A dilute two-dimensional Bose gas with two repulsive steps

Spinless bosons fill the plane, with ħ = mass = 1 and a pair potential v(r) that is 36 up to r = 0.9, 1 up to r = 1 and 0 beyond. We bound the ground-state energy per particle, e, in the thermodynamic limit, at the densities n = 0.002, n = 0.000005, n = 10⁻¹⁵ and n = 2×10⁻⁴⁵.

Bounds on e are rounded outwards (lower ones down, upper ones up), and the gaps between them come from the printed numbers. Each k² is rounded down.

Solve ∇²f = vf outwards, with I₀(κr) and K₀(κr), κ = √v: κ = 6 gives f′/f = 5.411 at r = 0.9 and κ = 1 gives f′/f = 3.286 at r = 1. Matching ln(r/a) gives the scattering length a = exp(−1/3.286) = 0.7376. Energies marked * are in units of the dilute limit, 2πn/|ln na²|.

Dyson's lemma. If −∇²f + vf = k²f has f > 0 and f′ ≥ 0 up to R, then integrating along rays in the other particles' Voronoi cells gives H ≥ k²X/2, where X counts the particles with a neighbour within R. The others form a packing, so their share is at most 2/(√3 nR²) (Thue), and e ≥ k²(1 − share)/2.

From above, take such an f with f′(b) just above 0, scaled to 1 from b on. Its product over pairs has e = (n/2)∫g(v − ½∇²ln f) (Jackson–Feenberg). The bracket is nonnegative, and as f ≤ 1 the pair distribution obeys g ≤ f²/(1 − h)², with h = n∫(1 − f²). So e ≤ e₂/(1 − h)², where e₂ = (n/2)∫(f′² + vf²).

Quantity | n = 0.002 | n = 0.000005 | n = 10⁻¹⁵ | n = 2×10⁻⁴⁵
na² | 0.00109 | 2.72×10⁻⁶ | 5.44×10⁻¹⁶ | 1.09×10⁻⁴⁵
R | 33 | 690 | 4.7×10⁷ | 3.4×10²²
k² | 0.000592 | 6.86×10⁻⁷ | 5.25×10⁻¹⁷ | 3.36×10⁻⁴⁷
packed share | 0.530 | 0.485 | 0.523 | 0.4994
e* ≥ | 0.0755 | 0.0720 | 0.0700 | 0.0692
b | 10 | 200 | 1.5×10⁷ | 8×10²¹
h | 0.12524 | 0.0582 | 0.0213 | 0.00398
e₂* | 1.41126 | 1.1906 | 1.0595 | 1.0252
e* ≤ | 1.8443 | 1.3423 | 1.1062 | 1.0335

Cells (Lieb–Yngvason). In Neumann cells of side ℓ, keep a share η of the kinetic energy, with gap Δ = ηπ²/(2ℓ²), and turn the rest into UX, with U = (1 − η)k²/2. In the constant state |0⟩ of p particles, let q be the chance that a pair is within R, and q₀ ≤ 1 its value without walls. Then ⟨X⟩ ≥ x = p(q/q₀)(1 − (1 − q₀)^(p−1)), and counting pairs gives ⟨X²⟩/⟨X⟩ ≤ w = min(p, p(p − 1)q[2 + (p − 2)(4q₀ + (p − 3)q)]/x). Since X ≥ X|0⟩⟨0|X/⟨X⟩, the cell's energy Eₚ is at least the smaller root of E² − (Δ + Uw)E + ΔUx, and E₁ = 0. If Eₚ ≥ μp − c up to a p at which Eₚ ≥ μp, superadditivity extends that to all p, and e ≥ μ − c/(nℓ²). The tables show a few p, and their x, w and Eₚ* use unrounded inputs.

n = 0.002: ℓ = 31, R = 11, k² = 0.00815 and η = 0.66 give Δ* = 1.84, U* = 0.752 and q = 0.2843. Take μ* = 0.1895.
p | 2 | 3 | 4
x | 0.5687 | 1.369 | 2.240
w | 2.000 | 3.000 | 4.000
Eₚ* | 0.2548 | 0.5314 | 0.7581
Eₚ* − μ*p | −0.1242 | −0.0371 | 0.0001
The worst of all p ≤ 4 is p = 1, so e* ≥ 0.1895 − 0.1895/1.922, which certifies 0.0909.

n = 0.000005: ℓ = 630, R = 200, k² = 0.0000102 and η = 0.6 give Δ* = 3.04, U* = 0.832 and q = 0.2364. Take μ* = 0.2476.
p | 2 | 3 | 5
x | 0.4727 | 1.194 | 2.919
w | 2.000 | 3.000 | 5.000
Eₚ* | 0.2698 | 0.6137 | 1.239
Eₚ* − μ*p | −0.2254 | −0.1291 | 0.001
The worst of all p ≤ 5 is p = 1, so e* ≥ 0.2476 − 0.2476/1.9845, which certifies 0.122.

n = 10⁻¹⁵: ℓ = 4.5×10⁷, R = 1.4×10⁷, k² = 6.37×10⁻¹⁶ and η = 0.39 give Δ* = 5.32, U* = 1.09 and q = 0.2285. Take μ* = 0.3798.
p | 2 | 4 | 6
x | 0.4569 | 1.992 | 3.772
w | 2.000 | 4.000 | 6.000
Eₚ* | 0.3708 | 1.392 | 2.281
Eₚ* − μ*p | −0.3888 | −0.1272 | 0.0022
The worst of all p ≤ 6 is p = 2, so e* ≥ 0.3798 − 0.3888/2.025, which certifies 0.187.

n = 2×10⁻⁴⁵: ℓ = 3.7×10²², R = 9.1×10²¹, k² = 4.81×10⁻⁴⁶ and η = 0.36 give Δ* = 10.7, U* = 1.27 and q = 0.1522. Take μ* = 0.5026.
p | 2 | 3 | 6 | 9
x | 0.3044 | 0.8264 | 3.130 | 5.873
w | 2.000 | 3.000 | 6.000 | 9.000
Eₚ* | 0.3197 | 0.8192 | 2.725 | 4.531
Eₚ* − μ*p | −0.6855 | −0.6886 | −0.2906 | 0.0076
The worst of all p ≤ 9 is p = 3, so e* ≥ 0.5026 − 0.6886/2.738, which certifies 0.251.

Result | n = 0.002 | n = 0.000005 | n = 10⁻¹⁵ | n = 2×10⁻⁴⁵
e* ≥, cells reoptimized for Temple's Ux(Δ − Uw)/(Δ − Ux) | 0.0763 | 0.0853 | 0.155 | 0.231
best gap/upper bound | 95% | 91% | 83% | 76%